Bazley's matrices for the lowest ³Fᵉ state of Si¹²⁺

In the continuum, with a fixed nucleus, in units of 1/14 bohr and 196 hartree,
H = p₁²/2 + p₂²/2 − 1/r₁ − 1/r₂ + 1/(14r₁₂).
Bound E, the bottom of the spectrum with L = 3, S = 1 and even parity.

Final and intermediate bounds are rounded outwards (lower ones down, upper ones up), with their coefficients rounded in the safe direction. Gaps come from the printed bounds.

1. No repulsion. The lowest ³Fᵉ levels Eₖ are −5/32 (2p4f), −29/200 (2p5f), −5/36 (2p6f) and −53/392 (2p7f), with the continuum at −1/8, so E ≥ −0.15625. The radial functions, before normalizing, are
2p: r·e^(−r/2); 4f: r³e^(−r/4); 5f: (20r³ − r⁴)e^(−r/5); 6f: (648r³ − 54r⁴ + r⁵)e^(−r/6).

2. The matrix B of r₁₂. With x < y the two radii, r₁₂'s Legendre series contains (x²/(3y) + y)P₀, (x⁴/(7y³) − x²/(3y))P₂ and (x⁶/(11y⁵) − x⁴/(7y³))P₄. Call their direct and exchange radial integrals Dₖ and Xₖ. For example, the 2p cloud, spherically averaged, lies at a mean distance r + 10/r − (10/r + 5 + r + r²/12)e^(−r) from a point at radius r.
B₁₁ = D₀ − D₂/5 + 3X₂/35 − X₄/21 ≈ 18.7266, with D₀ ≈ 18.6242, D₂ ≈ −0.5413, X₂ ≈ −0.0763, X₄ ≈ −0.0149
B₁₂ = D₀ − D₂/5 + 3X₂/35 − X₄/21 ≈ −5.15114, with D₀ ≈ −5.16737, D₂ ≈ −0.10241, X₂ ≈ −0.05568, X₄ ≈ −0.01097
B₂₂ = D₀ − D₂/5 + 3X₂/35 − X₄/21 ≈ 31.9680, with D₀ ≈ 31.8994, D₂ ≈ −0.3584, X₂ ≈ −0.0410, X₄ ≈ −0.0082
B₁₃ = D₀ − D₂/5 + 3X₂/35 − X₄/21 ≈ −1.86526, with D₀ ≈ −1.872536, D₂ ≈ −0.052360, X₂ ≈ −0.041924, X₄ ≈ −0.008271
B₂₃ = D₀ − D₂/5 + 3X₂/35 − X₄/21 ≈ −8.88048, with D₀ ≈ −8.896255, D₂ ≈ −0.090695, X₂ ≈ −0.031002, X₄ ≈ −0.006229
B₃₃ = D₀ − D₂/5 + 3X₂/35 − X₄/21 ≈ 48.3264, with D₀ ≈ 48.2774, D₂ ≈ −0.2541, X₂ ≈ −0.0235, X₄ ≈ −0.0048

3. Projecting the repulsion. On any span of these states, 1/(14r₁₂) ≥ B⁻¹/14 by Cauchy–Schwarz, while states outside it keep at least the next bare level. With 2p4f alone, B₁₁ ≤ 18.727 gives E ≥ min(−5/32 + 1/(14·18.727), −29/200) ≥ −0.152436.
For more states, let M = 14B + diag(1/(Eₖ − e)). By Sylvester's law of inertia, the projected operator has as many levels below e as there are Eₖ < e, less the number of M's negative pivots. Each M below comes from the rounded B, and its pivots have the same signs with the exact B.
With 2p5f added, at e = −0.152303, above one bare level, M ≈ [8.8154, −72.11596; −72.11596, 584.4820] has pivots 8.82, −5.48. So E ≥ −0.152303.
With 2p6f added, at e = −0.152265, above one bare level, M ≈ [11.2314, −72.11596, −26.11364; −72.11596, 585.1982, −124.32672; −26.11364, −124.32672, 751.3297] has pivots 11.2, 122, −7.43. So E ≥ −0.152265.
Likewise, at e = −0.142508, above two bare levels, M ≈ [189.4028, −72.11596, −26.11364; −72.11596, 46.2679, −124.32672; −26.11364, −124.32672, 952.8805] has pivots 189, 18.8, −9.19, so the second ³Fᵉ level is at least −0.142508.

4. A trial state. Couple the orbitals r·e^(−13r) (p) and r³e^(−6r) (f), which have ⟨p²⟩ = 169 and 36, and ⟨1/r⟩ = 13/2 and 3/2.
The first has the potential 1/r − (1/r + 39/2 + 169r + 2197r²/3)e^(−26r), which over the second's radial density (4478976r⁸/35)e^(−12r) gives F⁰ ≈ 3/2 − 0.0001483 − 0.0006090 − 0.0012500 − 0.0014255 ≈ 1.496567. Slater's other integrals are F² ≈ 0.207415, G² ≈ 0.053209 and G⁴ ≈ 0.034701, and 1/r₁₂ gives F⁰ − F²/5 + 3G²/35 − G⁴/21 ≈ 1.45799.
Multiplying the exponents by t gives ⟨H⟩ ≤ 102.5t² − 7.895857t, whose minimum at t ≈ 0.03852 proves E ≤ −0.152059.

Result: −0.152265 ≤ E ≤ −0.152059. Relative to the trial energy's rise above step 1, 0.004191, the gaps are 9.0% (one state), 5.8% (two states) and 4.9% (three states). Removing the outer particle within this sector takes between 5.303 and 5.344 hartrees.

Second case. Bazley's matrices for the lowest ³Fᵉ state of Ar¹⁶⁺. With a fixed nucleus, in units of 1/18 bohr and 324 hartree,
H = p₁²/2 + p₂²/2 − 1/r₁ − 1/r₂ + 1/(18r₁₂).

1. No repulsion. As in the last case.

2. The matrix B of r₁₂. As in the last case.

3. Projecting the repulsion. On any span of these states, 1/(18r₁₂) ≥ B⁻¹/18 by Cauchy–Schwarz, while states outside it keep at least the next bare level. With 2p4f alone, B₁₁ ≤ 18.727 gives E ≥ min(−5/32 + 1/(18·18.727), −29/200) ≥ −0.153284.
For more states, let M = 18B + diag(1/(Eₖ − e)).
With 2p5f added, at e = −0.153172, above one bare level, M ≈ [12.1925, −92.72052; −92.72052, 697.7931] has pivots 12.2, −7.32. So E ≥ −0.153172.
With 2p6f added, at e = −0.153140, above one bare level, M ≈ [15.5354, −92.72052, −33.57468; −92.72052, 698.2741, −159.84864; −33.57468, −159.84864, 940.0452] has pivots 15.5, 145, −28.2. So E ≥ −0.153140.
Likewise, at e = −0.143062, above two bare levels, M ≈ [261.2523, −92.72052, −33.57468; −92.72052, 59.4281, −159.84864; −33.57468, −159.84864, 1109.5046] has pivots 261, 26.5, −7.26, so the second ³Fᵉ level is at least −0.143062.

4. A trial state. Couple the orbitals r·e^(−13r) (p) and r³e^(−6r) (f), which have ⟨p²⟩ = 169 and 36, and ⟨1/r⟩ = 13/2 and 3/2.
The first has the potential 1/r − (1/r + 39/2 + 169r + 2197r²/3)e^(−26r), which over the second's radial density (4478976r⁸/35)e^(−12r) gives F⁰ ≈ 3/2 − 0.0001483 − 0.0006090 − 0.0012500 − 0.0014255 ≈ 1.496567. Slater's other integrals are F² ≈ 0.207415, G² ≈ 0.053209 and G⁴ ≈ 0.034701, and 1/r₁₂ gives F⁰ − F²/5 + 3G²/35 − G⁴/21 ≈ 1.45799.
Multiplying the exponents by t gives ⟨H⟩ ≤ 102.5t² − 7.919000t, whose minimum at t ≈ 0.03863 proves E ≤ −0.152952.

Result: −0.15314 ≤ E ≤ −0.152952. Relative to the trial energy's rise above step 1, 0.003298, the gaps are 10.1% (one state), 6.7% (two states) and 5.7% (three states). Removing the outer particle within this sector takes between 9.056 and 9.118 hartrees.

Third case. Bazley's matrices for the lowest ³Fᵉ state of Fe²⁴⁺. With a fixed nucleus, in units of 1/26 bohr and 676 hartree,
H = p₁²/2 + p₂²/2 − 1/r₁ − 1/r₂ + 1/(26r₁₂).

1. No repulsion. As in the last case.

2. The matrix B of r₁₂. As in the last case.

3. Projecting the repulsion. On any span of these states, 1/(26r₁₂) ≥ B⁻¹/26 by Cauchy–Schwarz, while states outside it keep at least the next bare level. With 2p4f alone, B₁₁ ≤ 18.727 gives E ≥ min(−5/32 + 1/(26·18.727), −29/200) ≥ −0.154197.
For more states, let M = 26B + diag(1/(Eₖ − e)).
With 2p5f added, at e = −0.154113, above one bare level, M ≈ [18.9459, −133.92964; −133.92964, 940.9013] has pivots 18.9, −5.85. So E ≥ −0.154113.
With 2p6f added, at e = −0.154089, above one bare level, M ≈ [24.1429, −133.92964, −48.49676; −133.92964, 941.1911, −230.89248; −48.49676, −230.89248, 1322.2754] has pivots 24.1, 198, −35.9. So E ≥ −0.154089.
Likewise, at e = −0.143659, above two bare levels, M ≈ [407.4698, −133.92964, −48.49676; −133.92964, 85.4558, −230.89248; −48.49676, −230.89248, 1466.1251] has pivots 407, 41.4, −10.1, so the second ³Fᵉ level is at least −0.143659.

4. A trial state. Couple the orbitals r·e^(−2r) (p) and r³e^(−r) (f), which have ⟨p²⟩ = 4 and 1, and ⟨1/r⟩ = 1 and 1/4.
The first has the potential 1/r − (1/r + 3 + 4r + 8r²/3)e^(−4r), which over the second's radial density (4r⁸/315)e^(−2r) gives F⁰ ≈ 1/4 − 0.000038 − 0.000152 − 0.000305 − 0.000339 = 0.249166. Slater's other integrals are F² ≈ 0.039531, G² ≈ 0.012003 and G⁴ = 4160/531441, and 1/r₁₂ gives F⁰ − F²/5 + 3G²/35 − G⁴/21 ≈ 0.241916.
Multiplying the exponents by t gives ⟨H⟩ ≤ 2.5t² − 1.240695t, whose minimum at t ≈ 0.2481 proves E ≤ −0.153932.

Result: −0.154089 ≤ E ≤ −0.153932. Relative to the trial energy's rise above step 1, 0.002318, the gaps are 11.4% (one state), 7.8% (two states) and 6.8% (three states). Removing the outer particle within this sector takes between 19.55 and 19.67 hartrees.